Casimir bounds for spins 2 on a triangle of triangles

All 9 sites have spin s = 2. H = Σ J Sᵢ·Sⱼ over 12 bonds:
J = 2 on 1–2, 1–3, 2–3, 4–5, 4–6, 5–6, 7–8, 7–9, 8–9
J = −1 on 1–9, 3–4, 6–7
Bound E₀, the lowest of its 1,953,125 energies, by splitting H into solvable pieces.

Bounds are rounded outwards (lower ones down, upper ones up). Gaps, the slack and its shares come from the printed numbers.

If H is a sum of pieces, E₀ is at least the sum of their lowest eigenvalues. S(A) sums the spins on the sites A, so S(A)² = Σ s(s+1) + 2Σ Sᵢ·Sⱼ. Two such spins of sizes a and b, coupled to c (written a ⊗ b → c), have S(A)·S(B) = [c(c+1) − a(a+1) − b(b+1)]/2. Images are under the 6 symmetries generated by (1 3)(4 9)(5 8)(6 7) and (1 4 7)(2 5 8)(3 6 9).

Minimizing each bond, E₀ ≥ −9×2×2×(2 + 1) − 3×2×2 = −120. That would need S₁·S(2,3) = −2×6 = −12, below its minimum −10.

A star is a site with some of its neighbours. A linear program shares the couplings among stars:
  S₁·S(2,3) ≥ −2×(4 + 1) = −10; likewise S₃·S(1,2), S₄·S(5,6), S₆·S(4,5), S₇·S(8,9) and S₉·S(7,8)
  S₂·S(1,3) ≥ −2×(4 + 1) = −10; likewise S₅·S(4,6) and S₈·S(7,9)
  −S₁·S₉ ≥ −2×2 = −4; likewise S₃·S₄ and S₆·S₇
Pairs in several pieces get their full J: 2×1 = 2 on 1–2, 1–3 (and pairs equivalent by symmetry). So E₀ ≥ −6×10 − 3×10 − 3×4 = −102. No weights do better: ⟨Sᵢ·Sⱼ⟩ = −5 on 1–2, 1–3, 2–3, 4–5, 4–6, 5–6, 7–8, 7–9, 8–9; 4 on 1–9, 3–4, 6–7 obeys all such inequalities at this energy. But it makes S(1,2,3)² = 18 + 2×(−3×5) = −12, below its minimum 0.

Adding triangles:
  S(1,2,3)² ≥ 0; likewise S(4,5,6)² and S(7,8,9)²
  −S₁·S₉ ≥ −2×2 = −4; likewise S₃·S₄ and S₆·S₇
Subtract the squares' s(s+1) terms, 9×6 = 54. So E₀ ≥ −3×4 − 54 = −66.

Any state's mean energy bounds E₀ from above. A collinear state with 2, 6, 7 down frustrates 1–3, 4–5, 8–9 and gives −6×8 − 3×4 + 3×8 = −36. In a coupled state Sᵢ acts as gᵢS(A) (projection theorem), with g = 1 at first. Joining A to B adds the energy K times the product S(A)·S(B), where K = Σ J gᵢgⱼ over the bonds between them:
  Align S(1,5,9) to 6: g = 1/3, inner bonds −1×4 = −4.
  Align S(2,6,7) to 6: g = 1/3, inner bonds −1×4 = −4.
  Align S(3,4,8) to 6: g = 1/3, inner bonds −1×4 = −4.
  S(1,5,9) with S(2,6,7), 6 ⊗ 6 → 6: product (42 − 42 − 42)/2 = −21, K = 3×2×(1/3)×(1/3) = 2/3, energy −14; g scales by 1/2 and 1/2.
  S(1,2,5,6,7,9) with S(3,4,8), 6 ⊗ 6 → 0: product (0 − 42 − 42)/2 = −42, K = 6×2×(1/6)×(1/3) = 2/3, energy −28.
So E₀ ≤ −3×4 − 14 − 28 = −54, with S = 0.

method | certified E₀ | relative gap to −60.072
12 bonds | ≥ −120.000 | 99.8%
+ 27 stars | ≥ −102.000 | 70%
+ 3 triangles | ≥ −66.000 | 9.9%
+ mixtures of S(A)², S(B)², S(A)·S(B) (0.1 s) | ≥ −66.000 | 9.9%
SDP, ⟨O†O⟩ ≥ 0 for O linear in the spins (8 moments, <0.1 s) | ≥ −72.001 | 20%
SDP, O quadratic (132 moments, 0.1 s) | ≥ −61.222 | 1.9%
collinear | ≤ −36.000 | 40%
coupled | ≤ −54.000 | 10%
matrix-product state (80 multiplets kept, S = 0, 1 s) | ≤ −60.072 | 0

Uncertified ⟨Sᵢ·Sⱼ⟩, averaged over images, in the matrix-product state (coupled state in brackets): −2.92 (−2.33) on 1–2, −2.59 (−2.33) on 1–3, 3.17 (4.00) on 1–9. The last split's slack, −60.072 + 66 = 5.928, divides among its pieces by how far their means in that state (from unrounded correlations) exceed their minima:
piece | mean | minimum | share with images
S(1,2,3)² | 1.15 | 0 | 58%
−S₁·S₉ | −3.17 | −4 | 42%